The order of the low levels of CH₂⁶⁺ (isosceles triangle with apex angle 90°, R = 0.6 bohr)

Two electrons move in the continuum around fixed nuclei: H(1) and H(2) are each a distance R from C, at an angle of 90°, where R = 0.6. In atomic units Ĥ = h₁ + h₂ + 1/r₁₂, with h = −∇²/2 − 1/r_H(1) − 6/r_C − 1/r_H(2). Energies omit the nuclear repulsion, 2·6/0.6 + 1/0.8485 ≈ 21.179. The point group is C2v, with H(1) at (0, 0.42, −0.32), C at (0, 0, 0.11) and H(2) at (0, −0.42, −0.32). Levels are numbered 1¹A₁, 2¹A₁, … in each sector. How much of their order can be proved?

Bounds are rounded outwards (lower ones down, upper ones up). Gaps come from the printed numbers.

The states of h below −1.61 are counted by the eigenvalues above 1 of its Birman–Schwinger kernel. Expanding that in 1950 Sturmians, with a bound on the rest, shows that eigenvalue number 31 is at most 0.903, so there are only 30: 13×a₁ + 7×b₂ + 7×b₁ + 3×a₂. Gaussian orbitals |i⟩ approximate those, and 3×b₁ + 3×b₂ + 6×a₁ + a₂ more allow for correlation. Bounds on their residuals prove h ≥ Σ eᵢ|i⟩⟨i| − 1.61(1 − P), where P projects on all 43. These are the main ones used below, with their radius about the centre of charge, their mean inverse distance from each kind of centre (which shows where they sit) and their e:

orbital | √⟨r²⟩ | ⟨1/r_H(1)⟩ | ⟨1/r_C⟩ | e
1a₁ | 0.303 | 1.69 | 6.00 | −21.354
2a₁ | 0.745 | 1.85 | 1.84 | −7.893
1b₂ | 0.757 | 1.68 | 1.71 | −7.512
1b₁ | 0.796 | 1.25 | 1.68 | −6.881
3a₁ | 0.98 | 0.98 | 1.65 | −6.375
2b₂ | 1.3 | 0.99 | 0.94 | −3.696
4a₁ | 1.5 | 0.94 | 0.88 | −3.626

Without repulsion a configuration has its bare energy, the sum of its e. A state with an electron outside P is only known to lie above −21.354 − 1.61 = −22.964, a ceiling on every bound from these orbitals. Bazley's projection restores part of the repulsion: by Cauchy–Schwarz, 1/r₁₂ is at least the operator that is (Q r₁₂ Q)⁻¹ on a set Q of configurations and 0 elsewhere, so that replacement lowers every level. Here Q holds all 1849 products, and the true Ĥ in the same space gives upper bounds (34 s). Each gap is relative to the level's distance below the one-electron ion at −21.350.

level | leading configuration (uncertified) | its bare energy | lower | upper | gap
1¹A₁ | (1a₁)² 99% | −21.354 − 21.354 = −42.708 | −39.352 | −39.095 | 1.4%
1³A₁ | 1a₁ 2a₁ 98% | −21.354 − 7.893 = −29.247 | −27.837 | −27.813 | 0.37%
2¹A₁ | 1a₁ 2a₁ 97% | −21.354 − 7.893 = −29.247 | −27.590 | −27.507 | 1.3%
1³B₂ | 1a₁ 1b₂ 99% | −21.354 − 7.512 = −28.866 | −27.413 | −27.390 | 0.38%
1¹B₂ | 1a₁ 1b₂ 98% | −21.354 − 7.512 = −28.866 | −27.237 | −27.175 | 1.1%
1³B₁ | 1a₁ 1b₁ 98% | −21.354 − 6.881 = −28.235 | −26.819 | −26.798 | 0.39%
1¹B₁ | 1a₁ 1b₁ 97% | −21.354 − 6.881 = −28.235 | −26.660 | −26.607 | 1.0%
2³A₁ | 1a₁ 3a₁ 98% | −21.354 − 6.375 = −27.729 | −26.483 | −26.467 | 0.31%
3¹A₁ | 1a₁ 3a₁ 96% | −21.354 − 6.375 = −27.729 | −26.307 | −26.254 | 1.1%
3³A₁ | 1a₁ 4a₁ 81% | −21.354 − 3.626 = −24.980 | −24.211 | −24.186 | 0.88%
2³B₂ | 1a₁ 2b₂ 97% | −21.354 − 3.696 = −25.050 | −24.197 | −24.167 | 1.1%
2¹B₂ | 1a₁ 2b₂ 95% | −21.354 − 3.696 = −25.050 | −24.190 | −24.157 | 1.2%
4¹A₁ | 1a₁ 4a₁ 94% | −21.354 − 3.626 = −24.980 | −24.173 | −24.134 | 1.4%

The same calculation puts every other level at −24.084 or above, so exactly 7·1 + 6·3 = 25 states lie lower, counting each level's spin and spatial degeneracy. The proved order is 1¹A₁ < 1³A₁ < 2¹A₁ < 1³B₂ < 1¹B₂ < 1³B₁ < 1¹B₁ < 2³A₁ < 3¹A₁ < {3³A₁, 2³B₂, 2¹B₂, 4¹A₁}, with chains of overlapping enclosures in braces. Within braces, 3³A₁ lies below 4¹A₁.

Separate Temple–Lehmann bounds with correlated Gaussians narrow 1¹A₁ to [−39.1048135, −39.1047872], 1³A₁ to [−27.816728, −27.816148], 2¹A₁ to [−27.51630, −27.51578] and 3¹A₁ to [−26.25853, −26.25786].

Where one configuration makes up at least half of both a triplet and a singlet of the same symmetry, the best of these enclosures test Hund's rule. The means are those of the pure configuration in each spin:

configuration | levels | ⟨r₁₂⟩ | ⟨1/r₁₂⟩ | singlet − triplet | lower level
1a₁ 2a₁ | 1³A₁, 2¹A₁ | 0.800, 0.748 | 1.48, 1.83 | [0.299848, 0.300948] | triplet
1a₁ 1b₂ | 1³B₂, 1¹B₂ | 0.782, 0.724 | 1.52, 1.80 | [0.153, 0.238] | triplet
1a₁ 1b₁ | 1³B₁, 1¹B₁ | 0.804, 0.751 | 1.49, 1.75 | [0.138, 0.212] | triplet
1a₁ 3a₁ | 2³A₁, 3¹A₁ | 0.916, 0.890 | 1.30, 1.58 | [0.20847, 0.22514] | triplet
1a₁ 4a₁ | 3³A₁, 4¹A₁ | 1.44, 1.44 | 0.845, 0.884 | [0.013, 0.077] | triplet
1a₁ 2b₂ | 2³B₂, 2¹B₂ | 1.28, 1.28 | 0.924, 0.945 | [−0.023, 0.040] | undecided